The hyperfine ground state of a trapped electron with 36 nuclei

A spin 1/2, S₁, has H = Σ A S₁·I (model values, MHz) with 6 × ¹⁹F (I = 1/2, A = 60), 6 × ¹⁹F (I = 1/2, A = 24), 12 × ²³Na (I = 3/2, A = 10) and 12 × ²³Na (I = 3/2, A = 8). Bound the lowest energy E₀.

Bounds are rounded outwards (lower ones down, upper ones up), term by term in the sums for δ. Errors come from the printed bounds.

E₀ is at least the sum of the minima of H's parts, and for spins a ≤ b a dot product lies between −a(b+1) and ab. Nucleus by nucleus, E₀ ≥ −6×60×(1/2)×(1/2 + 1) − 6×24×(1/2)×(1/2 + 1) − 12×10×(1/2)×(3/2 + 1) − 12×8×(1/2)×(3/2 + 1) = −648.

Call the groups' total spins S₂ to S₅. A star of bonds has no sign problem, so by Perron–Frobenius the ground state has each at its largest size, K = 6×1/2 = 3 for S₂, 6×1/2 = 3 for S₃, 12×3/2 = 18 for S₄ and 12×3/2 = 18 for S₅. Lieb–Mattis gives its total spin, S = |3 + 3 + 18 + 18 − 1/2| = 83/2. The collinear state gives E₀ ≤ −(1/2)×(60×3 + 24×3 + 10×18 + 8×18) = −288, and group by group E₀ ≥ −60×(1/2)×(3 + 1) − 24×(1/2)×(3 + 1) − 10×(1/2)×(18 + 1) − 8×(1/2)×(18 + 1) = −339.

Slice the couplings into nested layers, each with one coupling to a sum of spins S(…):
  36 S₁·S₂ ≥ −36×(1/2)×(3 + 1) = −72
  14 S₁·S(2,3) ≥ −14×(1/2)×(6 + 1) = −49
  2 S₁·S(2,3,4) ≥ −2×(1/2)×(24 + 1) = −25
  8 S₁·S(2,3,4,5) ≥ −8×(1/2)×(42 + 1) = −172
So E₀ ≥ −318.

For spin 1/2 and A > 0 the ground state has every group up and the central spin down, mixed with single flip-flops. Its energy is −ΣAK/2 − δ, where the secular equation reads δ = Σ A²K/(2ΣAK + 2δ − A). Here 2ΣAK = 1152 and A²K = 60²×3 = 10800, 24²×3 = 1728, 10²×18 = 1800, 8²×18 = 1152. The right side falls with δ, so upper and lower bounds alternate, starting from half the largest A:
  δ ≤ 30 gives δ ≥ 10800/1152 + 1728/1188 + 1800/1202 + 1152/1204 ≥ 9.37 + 1.45 + 1.49 + 0.95 = 13.26
  δ ≥ 13.26 gives δ ≤ 10800/1118.52 + 1728/1154.52 + 1800/1168.52 + 1152/1170.52 ≤ 9.66 + 1.5 + 1.55 + 0.99 = 13.7
  δ ≤ 13.7 gives δ ≥ 10800/1119.4 + 1728/1155.4 + 1800/1169.4 + 1152/1171.4 ≥ 9.648 + 1.495 + 1.539 + 0.983 = 13.665
  δ ≥ 13.665 gives δ ≤ 10800/1119.33 + 1728/1155.33 + 1800/1169.33 + 1152/1171.33 ≤ 9.649 + 1.496 + 1.54 + 0.984 = 13.669
So E₀ ≥ −(1152/4 + 13.669) = −301.669, and E₀ ≤ −301.665.

From above, couple spins of sizes a and b to c (a ⊗ b → c), step by step. In a coupled state Sᵢ acts as gᵢS(X) (projection theorem), with g = 1 at first. Joining X to Y adds the energy G times the product S(X)·S(Y), where G = Σ A gᵢgⱼ over the bonds between them:
  Align S(2,3,4,5) to 42: g = 1/14 for spin 3 and 3/7 for spin 18.
  S₁ with S(2,3,4,5), 1/2 ⊗ 42 → 83/2: product (1763.75 − 0.75 − 1806)/2 = −21.5, G = 60×(1/14) + 24×(1/14) + 10×(3/7) + 8×(3/7) = 96/7, energy −2064/7.
So E₀ ≤ −2064/7, with S = 83/2.

Diagonalizing 5 states certifies −301.6671 ≤ E₀ ≤ −301.6670 MHz. Measured from the upper end, and relative to the 13.667 that it gains below the collinear state, the errors are 2534% for nuclei, 273% for groups, 120% for layers, 0.015% for δ's lower bound on E₀ and 50% for the coupled state. At total Sᶻ = 83/2, ⟨Sᶻ⟩ ≈ −0.476 for S₁, 2.983 for S₂, 2.997 for S₃, 17.997 for S₄ and 17.998 for S₅, which add up to it apart from rounding.